Bose–Hubbard model on the square lattice at fixed chemical potential: moment bootstrap

Each site of the infinite square lattice holds any number of bosons, n = b†b. A site has 4 neighbours.
H = −Σ_⟨ij⟩ (b_i†b_j + h.c.) + 2 Σ n_i(n_i − 1) − Σ n_i.
Bound e, the lowest energy per site over all particle numbers.

Bounds and proved ranges are rounded outwards (lower ends down, upper ends up). Gaps come from the rounded bounds.

For a first lower bound, dropping (b_i − b_j)†(b_i − b_j) ≥ 0 from every bond leaves 2n(n − 1) − 5n on each site. For n = 0, 1, 2, … this convex function starts 0, −5, −6, −3, 4, so e ≥ −6.

Trial states give the upper bounds −3.979 from a mean-field product with ⟨n⟩ = 1.50 and |⟨b⟩| = 1.17; −4.019 from a product of clusters of 4 sites.

The bootstrap works with the moments of a large periodic lattice's ground state, which stays a ground state when averaged over the space group, complex conjugation and the global phase. Let 1 be a neighbour of site 0, and average over the choices. Then
e = −⟨n⟩ + 2⟨b†²b²⟩ − 4⟨b₀†b₁⟩.
Minimizing this under constraints that the ground state obeys gives a lower bound. For any operators O, the matrix ⟨O†O′⟩ is positive (positivity), and ⟨[H, O]⟩ = 0 (stationarity). As no O can lower the energy, the matrix G(O, O′) = ½⟨O†[H, O′] + O′†[H, O]⟩ is positive too (stability). For example,
G(b, b) = ⟨n⟩ − 4⟨b†²b²⟩ + 4⟨b₀†b₁⟩
G(b†, b†) = −1 + 7⟨n⟩ + 4⟨b†²b²⟩ − 4⟨b₀†b₁⟩
G(n, n) = 4⟨b₀†b₁⟩
G(b², b²) = −2⟨b†²b²⟩ − 8⟨b†³b³⟩ + 8⟨b₀†²b₀b₁⟩
G(b†b², b†b²) = −3⟨b†²b²⟩ − 11⟨b†³b³⟩ − 4⟨b†⁴b⁴⟩ + 8⟨b₀†²b₀b₁⟩ + 4⟨b₀†³b₀²b₁⟩
G(b†², b†²) = 4 + 56⟨n⟩ + 50⟨b†²b²⟩ + 8⟨b†³b³⟩ − 16⟨b₀†b₁⟩ − 8⟨b₀†²b₀b₁⟩
G(b, b†b²) = −3⟨b†²b²⟩ − 4⟨b†³b³⟩ + 4⟨b₀†²b₀b₁⟩

The first rung is positivity for the operators 1, b₀², b₀³, and b, b† and n on site 0 and its 4 neighbours. Later rungs add stationarity and stability, which grow with the moments in use, and these groups of operators with their adjoints (not counting any that the first rung has):
hops (8 operators): b_i†b_j, n_j on bonds at site 0
far (40 operators): b within three steps
two-step (28 operators): b_i†b_k for two-step paths that contain site 0
cubics (42 operators): b_i, n_i b_i, n_i b_j, b_i†b_j² on the hops' bonds
pairs (17 operators): b_i², b_i b_j there
quartics (25 operators): b_i†²b_i², b_i†²b_i b_j, n_i n_j there
integers: ⟨O†(n₀ − m)(n₀ − m − 1)O′⟩ is positive, for m = 0…3 and O of degree 2 or less
Each dual certificate is checked in interval arithmetic. Its residual is controlled by a priori bounds ⟨b†ᵏbᵏ⟩ ≤ 2.3, 2.9, 3.8, 6.0, … for k = 1, 2, …, which follow from G(bᵏ, bᵏ) ≥ 0.

Each row keeps the earlier constraints. Where there was a choice, the first column shows the gap that each candidate would leave, and the best was taken. Gaps to −4.019 are relative to the size of the best trial state's hopping energy, which is 5.51.
gap if added | added | moments | largest matrix | e ≥ | gap | seconds (other candidates excluded)
– | first rung | 9 | 6 | −6.126 | 38% | 0.03
– | stationarity and stability | 14 | 6 | −6.126 | 38% | 0.03
hops 8.4%, far 38%, two-step 18%, cubics 13%, pairs 38%, quartics 31%, integers 36% | hops | 51 | 14 | −4.480 | 8.4% | 0.05
far 8.3%, two-step 5.9%, cubics 5.7%, pairs 6.9%, quartics 5.4%, integers 8.4% | quartics | 124 | 39 | −4.316 | 5.4% | 0.1
far 5.3%, two-step 3.5%, cubics 4.8%, pairs 5.4%, integers 5.2% | two-step | 254 | 67 | −4.211 | 3.5% | 0.3
far 3.2%, cubics 3.2%, pairs 3.4%, integers 3.5% | far | 275 | 67 | −4.194 | 3.2% | 0.4
cubics 2.4%, pairs 3.2%, integers 3.2% | cubics | 580 | 67 | −4.150 | 2.4% | 2
pairs 2.4%, integers 2.4% | pairs | 580 | 67 | −4.150 | 2.4% | 2
– | integers | 592 | 67 | −4.150 | 2.4% | 2
The last rung has 66 stationarity equations. Its gap is 4.6% without stability, 3.7%* without quartics, 3.2% without far, 3.1% without cubics, 3.1% without two-step, 2.9% without hops, 2.5% without stationarity and still 2.4% without integers or without pairs. An asterisk means that the solver stalled short of the optimum, and the entry is the best that was certified with those constraints or some of them.

Some optimal moments of the first and last rungs follow. They are uncertified, and quantities at an optimum use their unrounded values. Extremizing a moment on the last rung, with the energy held below the best trial state's, proves a range for it. A dash marks a first-rung moment that isn't in e.
moment | first rung | last rung | proved range
⟨n⟩ | 1.75 | 1.53 | 1.43 to 1.60
⟨b†²b²⟩ | 1.31 | 1.49 | 1.28 to 1.65
⟨b₀†b₁⟩ | 1.75 | 1.40 | 1.28 to 1.46
⟨n₀n₁⟩ | – | 2.22 | 1.96 to 2.43
⟨b†³b³⟩ | – | 0.88 | 0.67 to 1.02
At the last optimum, G(b, b†b²)² ≤ G(b, b) G(b†b², b†b²) reads 1.18² ≤ 1.16 × 3.28. The density is strictly between 1 and 2, which excludes a Mott insulator of integer filling. In all, −4.150 ≤ e ≤ −4.019. Fitted to the last rung's moments, the operator A ≈ b₀ + 0.41n₀b₀ − 0.37 Σ_j b_j + 0.029n₀ Σ_j b_j − 0.042 Σ_j n_j b_j has ⟨A†A⟩ = 0.0014 before rounding, against 1.5 for its first term alone, so its square is a nearly tight constraint.

With stationarity, stability, hops, quartics and two-step added, at other chemical potentials:
coefficient of Σ n | e ≥ | trial state's e | ⟨n⟩
1 | −1.68 | −1.53 | 0.70 to 1.12
0 | −2.82 | −2.64 | 0.96 to 1.39
−2 | −5.88 | −5.65 | 1.50 to 1.93
−3 | −7.81 | −7.57 | 1.77 to 2.19